The one-electron bond of charges 0.5 and 0.4, over all distances

In atomic units and in the continuum, h = −∇²/2 − 0.5/r₁ − 0.4/r₂ has the ground-state energy ε when its centres are fixed R apart. Bound E, the least value of ε + 0.2/R.

Final and intermediate bounds are rounded outwards (lower ones down, upper ones up), with their coefficients and those of P rounded in the safe direction. The gap comes from the printed bounds.

1. Local energies at a few distances. Put ξ = (r₁ + r₂)/R, η = (r₂ − r₁)/R, x = (1 − η)/2 and ψ = (ξ + c)^σ·e^(βη − pξ)P(x), with σ = 0.9R/(2p) − 1. Then hψ/ψ + 2p²/R² = (GP/P − f)/(2r₁r₂), where y = 1/(ξ + c),
f = σ[2pc + σ + 1 − 2(p(c² − 1) + cσ)y + (σ − 1)(c² − 1)y²] and GP = x(1 − x)(4(p² − β²)P + 4βP′ − P″) + (1 − 2x)((2β − 0.1R)P − P′).
By Barta's inequality, P > 0 and GP ≥ P·max f prove that h is at least −2p²/R². P comes from the power series, and a polynomial is nonnegative on [0, 1] if its coefficients' running sums are.
R = 1.2, p = 0.504: σ = 1.08/1.008 − 1 ≈ 0.071429, and c = 0.95 gives f ≤ 0.1450 − 0.0026y + 0.0065y² ≤ 0.1454 for 0 < y ≤ 1/1.95. With β = 0.1, P = 1 − 0.07x + 0.16x² has GP − 0.1454P = 0.0046 + 0.012642x + 0.07234752x² + 0.07089472x³ − 0.15617024x⁴ ≥ 0. So R²ε ≥ −0.508032.
R = 1.6, p = 0.651: σ = 1.44/1.302 − 1 ≈ 0.10599, and c = 0.94 gives f ≤ 0.2470 − 0.0050y + 0.0111y² ≤ 0.2474 for 0 < y ≤ 1/1.94. With β = 0.2, P = 1 − 0.008x + 0.258x² + 0.047x³ has GP − 0.2474P = 0.0006 + 0.0008632x − 0.001354832x² + 0.548176464x³ − 0.459288044x⁴ − 0.072154588x⁵ ≥ 0. So R²ε ≥ −0.847602.
R = 2.2, p = 0.85: σ = 1.98/1.7 − 1 ≈ 0.16471, and c = 0.926 gives f ≤ 0.4512 − 0.0103y + 0.0197y² ≤ 0.4512 for 0 < y ≤ 1/1.926. With β = 0.2, P = 1 − 0.272x + 0.42x² − 0.009x³ + 0.058x⁴ has GP − 0.4512P = 0.0008 + 0.0021664x + 0.002056x² + 0.0108008x³ + 0.1835404x⁴ − 0.02357x⁵ − 0.15834x⁶ ≥ 0. So R²ε ≥ −1.445.
R = 2.9, p = 1.08: σ = 2.61/2.16 − 1 ≈ 0.20833, and c = 0.9 gives f ≤ 0.657 + 0.008y + 0.032y² ≤ 0.671 for 0 < y ≤ 1/1.9. With β = 0.2, P = 1 − 0.57x + 0.75x² − 0.14x³ + 0.16x⁴ has GP − 0.671P = 0.009 + 0.00937x + 0.046858x² + 0.084932x³ − 0.020944x⁴ + 0.80448x⁵ − 0.720896x⁶ ≥ 0. So R²ε ≥ −2.3328.
R = 4, p = 1.39: σ = 3.6/2.78 − 1 ≈ 0.29496, and c = 0.9 gives f ≤ 1.120 + 0.040y² ≤ 1.132 for 0 < y ≤ 1/1.9. With β = 0.5, P = 1 − 0.532x + 0.92x² + 0.012x³ + 0.324x⁴ + 0.108x⁵ has GP − 1.132P = 0.003424x − 0.0029488x² + 0.0112528x³ + 0.0038448x⁴ + 3.3810048x⁵ − 2.6629344x⁶ − 0.7266672x⁷ ≥ 0. So R²ε ≥ −3.8642.
R = 5.5, p = 1.79: σ = 4.95/3.58 − 1 ≈ 0.38268, and c = 0.9 gives f ≤ 1.763 − 0.003y + 0.045y² ≤ 1.774 for 0 < y ≤ 1/1.9. With β = 0.8, P = 1 − 0.73x + 1.22x² + 0.04x³ + 0.65x⁴ + 0.33x⁵ + 0.32x⁶ has GP − 1.774P = 0.006 + 0.00892x + 0.010148x² + 0.06502x³ + 0.028848x⁴ − 0.007516x⁵ + 10.097272x⁶ − 6.918564x⁷ − 3.282048x⁸ ≥ 0. So R²ε ≥ −6.4082.

2. Between them. R²ε is concave, since in units of R the operator R²h is linear in R. So it lies above its chords, and for U = ε + 0.2/R:
R ≤ 1.0: the united atom gives R²ε ≥ −0.405R², and U ≥ −0.205.
1.0 to 1.2: R²ε ≥ 0.1102 − 0.5152R, so U ≥ 0.1102/R² − 0.3152/R ≥ −0.205, with the minimum at R = 1.0.
1.2 to 1.6: R²ε ≥ 0.5107 − 0.8490R, so U ≥ 0.5107/R² − 0.649/R ≥ −0.2062, with the minimum at R ≈ 1.57.
1.6 to 2.2: R²ε ≥ 0.7455 − 0.9957R, so U ≥ 0.7455/R² − 0.7957/R ≥ −0.2124, with the minimum at R ≈ 1.87.
2.2 to 2.9: R²ε ≥ 1.3452 − 1.2683R, so U ≥ 1.3452/R² − 1.0683/R ≥ −0.2121, with the minimum at R ≈ 2.52.
2.9 to 4: R²ε ≥ 1.7045 − 1.3922R, so U ≥ 1.7045/R² − 1.1922/R ≥ −0.2085, with the minimum at R = 2.9.
4 to 5.5: R²ε ≥ 2.9198 − 1.696R, so U ≥ 2.9198/R² − 1.496/R ≥ −0.1916, with the minimum at R = 4.
R ≥ 5.5: ε rises with R (Lieb and Simon), so U ≥ −6.4082/5.5² ≥ −0.2119.
The least of these gives E ≥ −0.2124.

3. A trial state at R = 2.1. Take e^(−0.76ξ)Y with Y = 1 + 0.1η + 0.1η². The volume element is (ξ² − η²)dξ dη. So for charges Z₁ and Z₂ and a decay rate w in ξ, ⟨h⟩ = 2⟨w²(ξ² − 1) + (1 − η²)Y′²/Y² − R(Z₁ + Z₂)ξ − R(Z₁ − Z₂)η⟩/(R²⟨ξ² − η²⟩), with separate averages over ξ and η. The weight e^(−1.52ξ) on ξ > 1 gives ⟨ξ⟩ = 63/38 and ⟨ξ²⟩ = 2297/722. Also
Y² = 1 + 0.2η + 0.21η² + 0.02η³ + 0.01η⁴ and (1 − η²)Y′² = 0.01 + 0.04η + 0.03η² − 0.04η³ − 0.04η⁴.
The weight Y² has mean 1.072 on |η| < 1, and gives ⟨η⟩ = 53/804, ⟨η²⟩ = 989/2814 and ⟨(1 − η²)Y′²/Y²⟩ = 3/268. So
⟨h⟩ ≈ 2(0.76²·2.1814 + 0.011194 − 1.89·1.6579 − 0.21·0.065920)/(2.1²(3.1814 − 0.35146)), and ⟨h⟩ ≤ −0.3006. Hence E ≤ −0.3006 + 0.2/2.1 ≤ −0.2053.

Result: −0.2124 ≤ E ≤ −0.2053. The gap is 8.8% of the trial state's bond energy, 0.0803. Numerical separation gives −0.2056 (uncertified), 0.0068 above the lower bound and 0.0003 below the upper. Against the separated limit −0.125, the bond is worth between 0.0803 and 0.0874. The weakest stretch starts at R = 1.6.